A three-state model of the dipole moment μ_z of cyanogen chloride, bounded by hand

Cyanogen chloride, ClCN, is linear, in the order Cl–C–N along z. It has Cl–C = 1.64 Å and C–N = 1.16 Å. Take the Coulomb Hamiltonian Ĥ of 6 electrons (24 more are frozen) in 9 orbitals: 9σ² 3π⁴ of Hartree–Fock (RHF) in cc-pVDZ, and the span of their 6 most occupied MP2 natural virtuals. A is the dipole moment μ_z, Σqz over all charges q, about the centre of nuclear charge (in D).

Keep only the RHF determinant Φ and the normalized parts 3π² → 4π² of ĤΦ and 3π → 4π of AΦ. In that order, rounding defines a finite model. With rows separated by semicolons, the energy above Φ's, in 0.01 Eh, is
H = [0, 24, 0; 24, 135, −11; 0, −11, 75],
and A = −2.853 + 0.1B, with
B = [0, 0, 65; 0, −56, 79; 65, 79, −28].
Enclose ⟨B⟩ in the lowest eigenvector ψ of H, whose eigenvalue is E₀. Bounds are rounded outwards.

The bounds on s² and 2sΔ, and the second proof's energy U, are rounded up before they are used. Widths and the percentage come from the printed numbers.

Without its first row and column, H has Gershgorin discs that start at 135 − 11 = 124 and 75 − 11 = 64. By interlacing, its second eigenvalue is at least β = 64. The discs of B give −172 ≤ B ≤ 116. A trial vector with mean energy U and variance σ² is within an angle of ψ whose sine s obeys s² ≤ σ²/(σ² + (β − U)²). If B has mean b and variance Δ² in it, splitting ψ along and across it gives b − 2sΔ − s²(b + 172) ≤ ⟨B⟩ ≤ b + 2sΔ + s²(116 − b).

Φ itself has U = b = 0, σ² = 24² = 576 and Δ² = 65² = 4225. So s² ≤ 576/(576 + 64²) ≈ 0.124, 2sΔ ≤ 45.8, and ⟨B⟩ lies in [−68, 61].

First-order perturbation theory gives (1, −24/135, 0/75), and 20 times that rounds to v = (20, −4, 0). Then v·v = 416, Hv = (−96, −60, 44) and Bv = (0, 224, 984), so U = −1680/416 ≈ −4.0385, σ² = 14752/416 − U² ≈ 19.152, b = −896/416 ≈ −2.154 and Δ² = 1018432/416 − b² ≈ 2444. So s² ≤ 19.152/(19.152 + 68.038²) ≈ 0.00413, 2sΔ ≤ 6.36, and ⟨B⟩ lies in [−10, 5].

Correcting each entry but the first by its residual over H_ii − U gives (20, −4 + 76.2/139, −44/79), and 5 times that rounds to v = (100, −17, −3). Then v·v = 10298, Hv = (−408, 138, −38) and Bv = (−195, 715, 5241), so U = −43032/10298 ≈ −4.178675, σ² = 186952/10298 − U² ≈ 0.69288, b = −47378/10298 ≈ −4.601 and Δ² = 28017331/10298 − b² ≈ 2699. So s² ≤ 0.69288/(0.69288 + 68.179²) ≈ 0.000150, 2sΔ ≤ 1.28, and ⟨B⟩ lies in [−6.0, −3.3].

Correcting each entry but the first by its residual over H_ii − U gives (100, −17 − 67/139.2, −3 + 50.5/79.2), and 5 times that rounds to v = (500, −87, −12). Then v·v = 257713, Hv = (−2088, 387, 57) and Bv = (−780, 3924, 25963), so U = −1078353/257713 ≈ −4.18431744, σ² = 4512762/257713 − U² ≈ 0.0022922, b = −1042944/257713 ≈ −4.047 and Δ² = 690083545/257713 − b² ≈ 2661. So s² ≤ 0.0022922/(0.0022922 + 68.184²) ≈ 4.94×10⁻⁷, 2sΔ ≤ 0.0726, and ⟨B⟩ lies in [−4.12, −3.97].

A second proof needs no gap. If H + λB − L is positive, its mean in ψ gives λ⟨B⟩ ≥ L − E₀ ≥ L − U, with U = −4.18431 from the last v. Each L is just under the lowest eigenvalue of H + λB, found numerically, at the best of 12 round λ of each sign. For λ = 0.001 and L = −4.18845 that matrix is [4.18845, 24, 0.065; 24, 139.13245, −10.921; 0.065, −10.921, 79.16045]. Eliminating from the last row up, exactly but shown rounded, leaves [4.188397, 24.008967; 24.008967, 137.625785], and finally 4.188397 − 24.008967²/137.625785 ≈ 6×10⁻⁶. All pivots are positive, so ⟨B⟩ ≥ (−4.18845 + 4.18431)/0.001 = −4.14.

For λ = −0.001 and L = −4.1803 that matrix is [4.1803, 24, −0.065; 24, 139.2363, −11.079; −0.065, −11.079, 79.2083]. Eliminating from the last row up, exactly but shown rounded, leaves [4.180247, 23.990908; 23.990908, 137.686661], and finally 4.180247 − 23.990908²/137.686661 ≈ 4×10⁻⁶. All pivots are positive, so ⟨B⟩ ≤ (−4.1803 + 4.18431)/(−0.001) = −4.01.

The second proof's interval is 1.2 times narrower than the first proof's best. Together they put ⟨B⟩ in [−4.12, −4.01], and this model's ⟨A⟩ in [−3.265, −3.254] D. Diagonalization (uncertified) gives E₀ = −4.18434, a second eigenvalue of 73.3 against β = 64, and ⟨B⟩ = −4.074, of whose size the width is 2.7%. With all ¹A₁ states of these orbitals, ⟨A⟩ would be −3.25; the bounds cover neither the truncation nor the rounding.